The transverse-field Ising model on a polyhedron of 16 triangles and 4 quadrilaterals, at Γ = 2

With Pauli matrices on 14 sites, H = C − Γ Σ Xᵢ and C = Σ J ZᵢZⱼ over 32 bonds:
J = 1 on the path 1–2–…–14, 1–3, 1–8, 1–9, 2–4, 2–5, 2–10, 3–6, 3–7, 4–6, 5–10, 5–12, 6–12, 7–13, 8–13, 8–14, 9–11, 9–14, 11–13, 11–14
Bound the lowest energy E₀.

Bounds are rounded outwards (lower ones down, upper ones up), and the values g(b) are rounded down before they are summed. Errors come from the printed bounds.

C is least, −16, in 2 configurations, such as {2,3,5,6,8,9,11,13} down, which frustrates 2–3, 2–5, 3–6, 5–6, 8–9, 8–13, 9–11, 11–13. So −16 − 14×2 = −44 ≤ E₀ ≤ −28, the energy with every X = 1. Give each site half of its bonds' energy, of size at most ½Σ|J|. Xᵢ anticommutes with that, so E₀ ≥ −6×√(2² + 2²) − 8×√(2² + 2.5²) ≥ −42.584. That ignores frustration. Sharing out only 0.5C, and bounding the rest by C's minimum, E₀ ≥ −0.5×16 − 6×√(2² + 1²) − 8×√(2² + 1.25²) ≥ −40.285.

No off-diagonal element is positive, so E₀ ≥ min Hψ/ψ over configurations, for any ψ > 0 (Barta). Take ψ = r^(C/2) with r = 0.828. If flipping site i raises C by 2bᵢ, then Hψ/ψ = Σ g(bᵢ) with g(b) = −b/2 − 2×0.828ᵇ, which is at least −3.279 at b = 5, −2.941 at 4, −2.636 at 3, −2.372 at 2, −2.156 at 1, −2 at 0, −1.916 at −1, −1.918 at −2, −2.024 at −3, −2.256 at −4, −2.639 at −5. The worst configuration at 7 of the 21 values of C:
C | configurations | down spins of the worst | Hψ/ψ
−16 | 2 | {2,3,5,6,8,9,11,13} | 6g(4) + 8g(1) ≥ −34.894
−14 | 16 | {2,3,5,6,8,9,11} | 3g(4) + 2g(3) + 3g(2) + 5g(1) + g(−1) ≥ −33.907
−12 | 96 | {2,3,5,6,8,11} | 2g(5) + g(4) + 4g(2) + 4g(1) + g(0) + 2g(−1) ≥ −33.443
−2 | 2400 | {2,3,5,6,8} | g(5) + g(4) + 2g(2) + 4g(1) + 2g(0) + g(−2) + 2g(−3) + g(−5) ≥ −32.193
4 | 1440 | {2,7,9} | 2g(5) + g(4) + 2g(0) + 2g(−1) + 2g(−2) + 4g(−3) + g(−4) ≥ −31.519
12 | 224 | {3,5} | 2g(5) + g(0) + 2g(−1) + 4g(−2) + g(−4) + 4g(−5) ≥ −32.874
32 | 2 | {} | 6g(−4) + 8g(−5) ≥ −34.648
The other 14 values of C give at least −33.249, so Barta's bound is E₀ ≥ −34.894.

The eigenvector certifies −31.15317 ≤ E₀ ≤ −31.15316. It has mean X ≈ 0.90, and weight ≈ 0.0071 on the 2 minima of C. Optimized Barta and Rayleigh bounds, with sizes counted after symmetry, and errors from that upper end relative to the 3.15316 that it gains below −28:
  log ψ ∝ C (1 parameter): −34.863 (118%) and −31.052 (3.2%)
  a weight per bond (3 parameters): −33.714 (81%) and −31.065 (2.8%)
  + ZᵢZⱼ at distance 2 (9 parameters, 0.2 s): −31.653 (16%) and −31.1478 (0.17%)
  + all ZᵢZⱼ (13 parameters, 0.2 s): −31.530 (12%) and −31.1512 (0.062%)
  + any function of each bᵢ (20 parameters, 0.3 s): −31.314 (5.1%) and −31.1526 (0.018%)
Minimizing ⟨H⟩ subject only to ⟨O†O⟩ ≥ 0 needs no enumeration. It gives −31.429 (8.7%; 42 moments) with O spanned by 1 and single Paulis, −31.429 (8.7%; 102 moments) with bond ZZ too and −31.173 (0.63%; 753 moments, 3 s) with all bond strings.

The two simple lower bounds at other fields, each retuned, with wC shared out among the sites and the rest bounded by C's minimum:
Γ | w | anticommutation ≥ | r | Barta ≥ | E₀ ≤
0.25 | 0.05 | −19.06 | 0.566 | −17.29 | −16.29
1 | 0.25 | −28.15 | 0.741 | −23.74 | −20.14
3 | 0.75 | −52.43 | 0.8708 | −47.25 | −44.22
10 | 1 | −143.66 | 0.9537 | −141.94 | −140.74